Density-matrix bounds for sulfur trioxide (SO₃) as the S–O1 bond stretches, (8e, 8o)

The model geometry is planar D3h, with these bond lengths in Å: each S–O 1.44. From there S–O1 is set to r = 1.2, 1.44, 1.7, 2.1, 2.4, 2.9 and 3.6 Å, the pieces moving rigidly. At each point H is the Coulomb Hamiltonian of 8 electrons in the 8 natural orbitals of a ¹A₁ CASSCF/def2-SVP solution, with 16 inner orbitals (8 a₁, 3 b₁, 5 b₂) kept full. This finite model is defined by its integrals in double precision, and its lower bounds say nothing about the continuum.

Orbitals at 1.44 Å (C2v labels; main atomic weights; outer means beyond the valence shells):
1 (a₁): σ(S–O); S 3s 43%, O2/O3 2p 38%
2 (a₁): σ(S–O1); O1 2p 48%, S 3p 25%
3 (b₂): σ(S–O2, S–O3); O2/O3 2p 82%, S 3p 12%
4 (a₂): nonbonding π; O2/O3 2p 97%
5 (b₁): π*(S–O); S 3p 46%, O2/O3 2p 35%, non-valence 10%
6 (a₁): σ*(S–O2, S–O3); S 3s 39%, O2/O3 2p 35%
7 (a₁): σ*(S–O1); S 3p 39%, O1 2p 22%, non-valence 16%
8 (b₂): partly outer

E(r) is H's lowest singlet eigenvalue, in millihartree (mEh) from −621.663 hartree. The correlation energy will mean its depth below the restricted Hartree–Fock solution of H that is reached from Φ, the closed-shell determinant of these orbitals with most weight in that state. How do the lower bounds hold up along this path, and do MP2 or coupled cluster fall below them?

Energy bounds are rounded outwards (lower ones down, upper ones up), and MP2, CCSD and CCSD(T) energies towards E. The bounds' gaps, and the percentages that follow, come from the printed numbers.

⟨H⟩ is linear in the one- and two-electron density matrices (the moments), so its minimum under conditions that every state obeys is a lower bound, here certified in interval arithmetic. The minimizing moments are called the optimum. With annihilators a, occupations n = a†a and their total N, ⟨B†B⟩ ≥ 0 for any linear combination B of monomials aa (D), a†a† (Q) or a†a (G). For aaa (T1) or a†aa (T2), the three-electron terms cancel in ⟨B†B + BB†⟩ ≥ 0. The moments are spin-invariant, and obey the sum rules ⟨X(N − 8)⟩ = ⟨XS_z⟩ = 0 for X = 1 or a†a.

Full CI gives the trial state Ψ (¹A₁), which is numerically exact, so the gaps below are the lower bounds' own slack.
r | natural occupations | weight of Φ | correlation energy | E ≤
1.2 Å | 1.99 1.99 1.97 1.97 0.04 0.03 0.01 0.01 | 0.96 | 82.1 | 16.016
1.44 Å | 1.99 1.98 1.97 1.96 0.04 0.04 0.01 0.01 | 0.95 | 93.9 | −94.474
1.7 Å | 1.99 1.97 1.95 1.95 0.06 0.05 0.03 0.01 | 0.93 | 113 | −45.744
2.1 Å | 1.99 1.97 1.96 1.93 0.07 0.05 0.03 0.01 | 0.92 | 113 | 21.993
2.4 Å | 1.99 1.98 1.97 1.92 0.08 0.04 0.02 0.01 | 0.93 | 112 | 35.122
2.9 Å | 1.99 1.97 1.97 1.92 0.08 0.04 0.03 0.01 | 0.93 | 113 | 39.339
3.6 Å | 1.99 1.97 1.97 1.92 0.08 0.04 0.03 0.01 | 0.93 | 114 | 40.662

Lower bounds, with each gap as a share of the correlation energy:
r | DQ | DQG | DQG+T1 | DQG+T1+T2
1.2 Å | −194 (256%) | 9.97 (7.4%) | 14.050 (2.4%) | 15.763 (0.31%)
1.44 Å | −345 (267%) | −102.21 (8.2%) | −97.08 (2.8%) | −94.807 (0.35%)
1.7 Å | −367 (284%) | −56.27 (9.3%) | −49.47 (3.3%) | −46.199 (0.40%)
2.1 Å | −330 (311%) | 12.20 (8.7%) | 18.34 (3.2%) | 21.543 (0.40%)
2.4 Å | −243 (248%) | 29.69 (4.9%) | 32.72 (2.1%) | 34.767 (0.32%)
2.9 Å | −302 (302%) | 34.38 (4.4%) | 37.12 (2.0%) | 38.997 (0.30%)
3.6 Å | −362 (353%) | 35.84 (4.2%) | 38.49 (1.9%) | 40.322 (0.30%)
mean seconds | 0.1 | 0.2 | 0.4 | 2.5

Next is the DQG optimum, uncertified. An eigenvalue is the least value of a condition's mean square over B with coefficients of norm 1 (– if above −10⁻⁵).
r | DQG gap | largest difference from Ψ's occupations | T1 eigenvalue | T2 eigenvalue | gap closed by T1
1.2 Å | 6.046 | 0.0048 | −0.0044 | −0.0055 | 67%
1.44 Å | 7.736 | 0.0061 | −0.0051 | −0.0065 | 66%
1.7 Å | 10.526 | 0.0082 | −0.0062 | −0.0084 | 65%
2.1 Å | 9.793 | 0.0083 | −0.0060 | −0.0084 | 63%
2.4 Å | 5.432 | 0.0062 | −0.0037 | −0.0066 | 56%
2.9 Å | 4.959 | 0.0063 | −0.0036 | −0.0066 | 55%
3.6 Å | 4.822 | 0.0065 | −0.0036 | −0.0067 | 55%

At 1.44 Å, Ψ has the leading weights |22220000⟩ 0.950, |22111100⟩ 0.013, |22202000⟩ 0.012 (digits are occupations of that point's natural orbitals, in order). The DQG optimum violates T1, for example on orbitals 3 [σ(S–O2, S–O3)], 4 [nonbonding π] and 5 [π*(S–O)]. For B = a₅↑a₄↑a₃↑ (braces are anticommutators), {B†, B} = n₃↑n₄↑n₅↑ + (1−n₃↑)(1−n₄↑)(1−n₅↑) = 1 − n₃↑ − n₄↑ − n₅↑ + n₃↑n₄↑ + n₃↑n₅↑ + n₄↑n₅↑ has the mean 0.0002 in Ψ, but −0.0016 in that optimum. Alone, this inequality gives E ≥ −101.95, closing 3.4% of the gap.

That optimum also violates T2, for example on orbitals 4 [nonbonding π], 5 [π*(S–O)] and 6 [σ*(S–O2, S–O3)]. For B = a†₆↑a₅↑a₄↑, {B†, B} = n₄↑n₅↑(1−n₆↑) + (1−n₄↑)(1−n₅↑)n₆↑ = n₆↑ + n₄↑n₅↑ − n₄↑n₆↑ − n₅↑n₆↑ has the mean 0.0007 in Ψ, but −0.0016 in that optimum. Alone, this inequality gives E ≥ −101.99, closing 2.8% of the gap.

At 1.7 Å, where the DQG gap is largest in mEh, Ψ has the leading weights |22220000⟩ 0.927, |22022000⟩ 0.017, |22200200⟩ 0.017. The DQG optimum violates T1, for example on orbitals 2 [σ(S–O2, S–O3)], 4 [nonbonding π] and 6 [π*(S–O)]. For B = a₆↑a₄↑a₂↑, {B†, B} = n₂↑n₄↑n₆↑ + (1−n₂↑)(1−n₄↑)(1−n₆↑) = 1 − n₂↑ − n₄↑ − n₆↑ + n₂↑n₄↑ + n₂↑n₆↑ + n₄↑n₆↑ has the mean 0.0003 in Ψ, but −0.0018 in that optimum. Alone, this inequality gives E ≥ −56.04, closing 2.2% of the gap.

That optimum also violates T2, for example on orbitals 4 [nonbonding π], 5 [σ*(S–O)] and 6 [π*(S–O)]. For B = a†₅↑a₆↑a₄↑, {B†, B} = n₄↑(1−n₅↑)n₆↑ + (1−n₄↑)n₅↑(1−n₆↑) = n₅↑ − n₄↑n₅↑ + n₄↑n₆↑ − n₅↑n₆↑ has the mean 0.0007 in Ψ, but −0.0017 in that optimum. Alone, this inequality gives E ≥ −56.18, closing 0.9% of the gap.

At 3.6 Å, Ψ has the leading weights |22220000⟩ 0.929, |22202000⟩ 0.028, |22111100⟩ 0.015. The DQG optimum violates T2, for example on orbitals 4 [nonbonding π], 5 [π*(S–O2, S–O3)] and 6 [σ*(S–O2, S–O3)]. Take B₁ = a†₆↓a₅↑a₄↓ and B₂ = a†₆↑a₅↑a₄↑.
rounded mean of | Ψ | DQG
{B₁†, B₁} = n₄↓n₅↑(1−n₆↓) + (1−n₄↓)(1−n₅↑)n₆↓ = n₆↓ + n₄↓n₅↑ − n₄↓n₆↓ − n₅↑n₆↓ | 0.0065 | 0.0058
{B₂†, B₂} = n₄↑n₅↑(1−n₆↑) + (1−n₄↑)(1−n₅↑)n₆↑ | 0.0008 | −0.0002
{B₁†, B₂} = −[n₅↑ + (1−n₅↑)]a†₄↓a†₆↑a₆↓a₄↑ = −a†₄↓a†₆↑a₆↓a₄↑ | −0.0017 | −0.0030
The last column's −0.0002 for B₂ is already impossible, and the cross term makes it worse. For B = B₁ + 2B₂, ⟨B†B + BB†⟩ = 0.0058 − 4×0.0002 − 4×0.0030 = −0.0070, against 0.0029 in Ψ. Alone, this 2×2 block, the better of two tried, gives E ≥ 35.91, closing 1.5% of the gap.

MP2, CCSD (iterated from the CISD amplitudes) and CCSD(T) are floating-point values for the same H, on the restricted Hartree–Fock solution that Φ relaxes to.
r | HOMO–LUMO gap (hartree) | MP2 | CCSD | CCSD(T)
1.2 Å | 0.83 | 31.5 | 16.81 | 16.29
1.44 Å | 0.76 | −76.2 | −93.51 | −94.12
1.7 Å | 0.70 | −22.3 | −44.35 | −45.23
2.1 Å | 0.65 | 42.0 | 23.42 | 22.62
2.4 Å | 0.63 | 56.5 | 36.36 | 35.71
2.9 Å | 0.60 | 61.4 | 40.54 | 39.93
3.6 Å | 0.60 | 62.7 | 41.82 | 41.25
All the values shown lie above the upper bounds, and so above E.

One point's lower bound and another's upper bound enclose E(3.6 Å) − E(1.44 Å), which the trial energies put at 135.136.
conditions | at least | at most | width over that
DQG | 35.84 − (−94.474) = 130.314 | 40.662 − (−102.21) = 142.872 | 9.3%
DQG+T1 | 38.49 − (−94.474) = 132.964 | 40.662 − (−97.08) = 137.742 | 3.5%
DQG+T1+T2 | 40.322 − (−94.474) = 134.796 | 40.662 − (−94.807) = 135.469 | 0.50%
DQG proves that 1.44 Å is the lowest of these points in this orbital space, whereas DQ cannot rule out 1.2 Å, 1.7 Å, 2.1 Å, 2.4 Å, 2.9 Å or 3.6 Å.